Three protons and three neutrons in the 0f7/2 shell with pairing and a quadrupole force: bounds on the lowest T = 0 level

Three protons and three neutrons occupy one j = 7/2 orbit, a finite basis of 16 states, as in the simplest model of ⁴⁶V on a ⁴⁰Ca core. In MeV,
H = −1.5 n₀ − 0.81 n₁ − 0.47 n₂ − 0.05 n₃ + 0.33 n₄ + 0.52 n₅ + 0.33 n₆ − 0.47 n₇,
where n_J counts the pairs of angular momentum J = 0, …, 7 (isospin 1 for even J, 0 for odd). The pair energies are those of a quadrupole–quadrupole attraction, rounded, with a further 0.5 MeV of attraction for J = 0. Bound E, the lowest of the 90 levels with isospin T = 0 and any total spin I.

Bounds are rounded outwards (lower ones down, upper ones up), and the certificate's collected terms down. Gaps and percentages come from the printed numbers.

⟨H⟩ depends only on the mean n_J ≥ 0, so minimizing it under any conditions that every state obeys bounds E from below. There are 6·5/2 = 15 pairs, so E ≥ 15·(−1.5) = −22.5. Written as a sum over pairs, T² fixes Y = n₀ + n₂ + n₄ + n₆ at T(T + 1)/2 + 3·6·4/8 = 9. These sum rules give −18.36, at n₀ = 9 and n₁ = 6.

The square of the rank-k multipole operator (k = 1, …, 7) can't be negative. Recoupled into pairs, it is G_k = 6 + 2 Σ R_k(J) n_J ≥ 0, with R_k(J) = −8(−1)^J{7/2 7/2 J; 7/2 7/2 k} (a 6j symbol). The isovector one (k ≥ 1) is G′_k = 18 + 2 (Σ_(J even) − 3 Σ_(J odd)) R_k(J) n_J ≥ 0. The SO(5) quasi-spin Casimir gives n₀ = [(6 − v)(16 − v)/4 + t(t + 1)]/8 at seniority v and reduced isospin t. State counting allows (v, t) = (2, 0), (4, 1) and (6, 0), with n₀ = 7/4, 1 and 0, so n₀ ≤ 7/4.

Of these 15 inequalities the minimum violates six. Each step imposes the violated one that raises the bound most. Only the closest runners-up are named, and bounds come from the unrounded minima.
1. Imposing n₀ ≤ 7/4 gives E ≥ −10.90, at n₀ = 7/4, n₁ = 6 and n₂ = 29/4. In its place, G₃ (which was −19) would give −11.21, G₅ (which was −13) would give −14.12 and G₁ (which was −23) would give −14.49.
2. G₁ = 6 − (126 n₀ + 118 n₁ + 102 n₂ + 78 n₃ + 46 n₄ + 6 n₅ − 42 n₆ − 98 n₇)/63 is −20.5 there. Imposing G₁ ≥ 0 gives E ≥ −8.87, at n₀ = 7/4, n₁ = 1/36, n₂ = 29/4 and n₇ = 215/36. In its place, G′₇ (which was −20) would give −9.42, G₃ (which was −5.6) would give −9.75 and G′₂ (which was −0.88) would give −10.75.
3. G′₁ = 18 − (126 n₀ − 354 n₁ + 102 n₂ − 234 n₃ + 46 n₄ − 18 n₅ − 42 n₆ + 294 n₇)/63 is −25.0 there. Imposing G′₁ ≥ 0 gives E ≥ −7.30, at n₀ = 7/4, n₁ = 133/72, n₂ = 217/48, n₆ = 131/48 and n₇ = 299/72. In its place, G₇ (which was −4.2) would give −7.64.
4. G₃ = 6 − (462 n₀ + 286 n₁ + 22 n₂ − 186 n₃ − 202 n₄ + 6 n₅ + 238 n₆ − 98 n₇)/231 is −1.27 there. Imposing G₃ ≥ 0 gives E ≥ −6.84, at n₀ = 7/4, n₁ = 133/72, n₂ ≈ 3.94, n₄ ≈ 0.951, n₆ ≈ 2.36 and n₇ = 299/72.
Now all 15 hold. For a certificate, subtract the conditions with rounded multipliers, collect terms, and give all 15 pairs the lowest coefficient:
H ≥ H − 0.1411 (7/4 − n₀) − 0.3553 G₁ − 0.1447 G′₁ − 0.3667 G₃ − 0.8777 (Y − 9)
≥ 0.7157 − 0.5032 n₀ − 0.5036 n₁ − 0.5033 n₂ − 0.4429 n₃ − 0.5033 n₄ + 0.5220 n₅ − 0.5033 n₆ − 0.5030 n₇
≥ 0.7157 − 15·0.5036 ≥ −6.84.
Leaving out one group at a time, the linear program falls to −8.67 without the odd-rank G_k, to −7.62 without the G′_k and to −6.97 without seniority, and can spare the even-rank G_k.

Trial states in this sector bound E from above. The best T = 0 vector in 256 determinants (50 ms), with n_J ≈ 0.90, 1.30, 3.51, 1.16, 1.47, 0.61, 3.12, 2.92, gives E ≤ −3.64. The best vector's excess of 3.20 MeV over −6.84 comes from the certificate's terms (multiplier times value in the unrounded state), led by 0.1447·9.71 for G′₁ (44%), 0.3667·2.49 for G₃ (29%), 1.0256·0.614 for n₅ (20%), 0.1411·0.853 for (7/4 − n₀) (4%) and 0.0607·1.16 for n₃ (2%).

For O of the form a†a†a† (T1) or a†a†a (T2), the three-body terms of O†O + OO† ≥ 0 cancel, which leaves 37 matrix conditions on the n_J, of size ≤ 8. Step 4 violates 17, above all T2 at rank 1/2 and isospin 1/2. That one implies −90 n₀ − 94 n₁ + 6 n₂ + 158 n₃ + 123 n₄ − 14 n₅ − 64 n₆ + 50 n₇ ≥ 0, where step 4 has −134, and this cut alone gives −6.46. With all 37, a minimum (uncertified) has n_J ≈ 1.75, 1.15, 3.37, 1.04, 1.17, 0.30, 2.71, 3.51.
conditions | E ≥ | gap | time
sum rules | −18.36 | 363% | <1 ms
linear program | −6.84 | 79% | 1 ms
+ T1 | −6.77 | 77% | 30 ms
+ T2 | −5.40 | 43% | 60 ms
Gaps to the upper bound are shares of the 4.05 MeV of binding below 0.41, the mean energy of all T = 0 states. So −5.40 ≤ E ≤ −3.64 MeV, with the lower bound from the T2 row, whose own certificate isn't printed.

Adding ⟨H⟩ ≤ −3.64 and extremizing each n_J encloses its mean in the true lowest state.
J | linear program | + T1, T2
0 | 0.00 to 1.75 | 0.07 to 1.75
1 | 0.00 to 2.74 | 0.27 to 2.08
2 | 0.57 to 6.57 | 1.63 to 5.70
3 | 0.00 to 3.47 | 0.00 to 2.84
4 | 0.00 to 5.76 | 0.38 to 3.71
5 | 0.00 to 2.76 | 0.00 to 1.93
6 | 0.41 to 5.54 | 1.61 to 3.95
7 | 2.01 to 4.74 | 2.43 to 3.72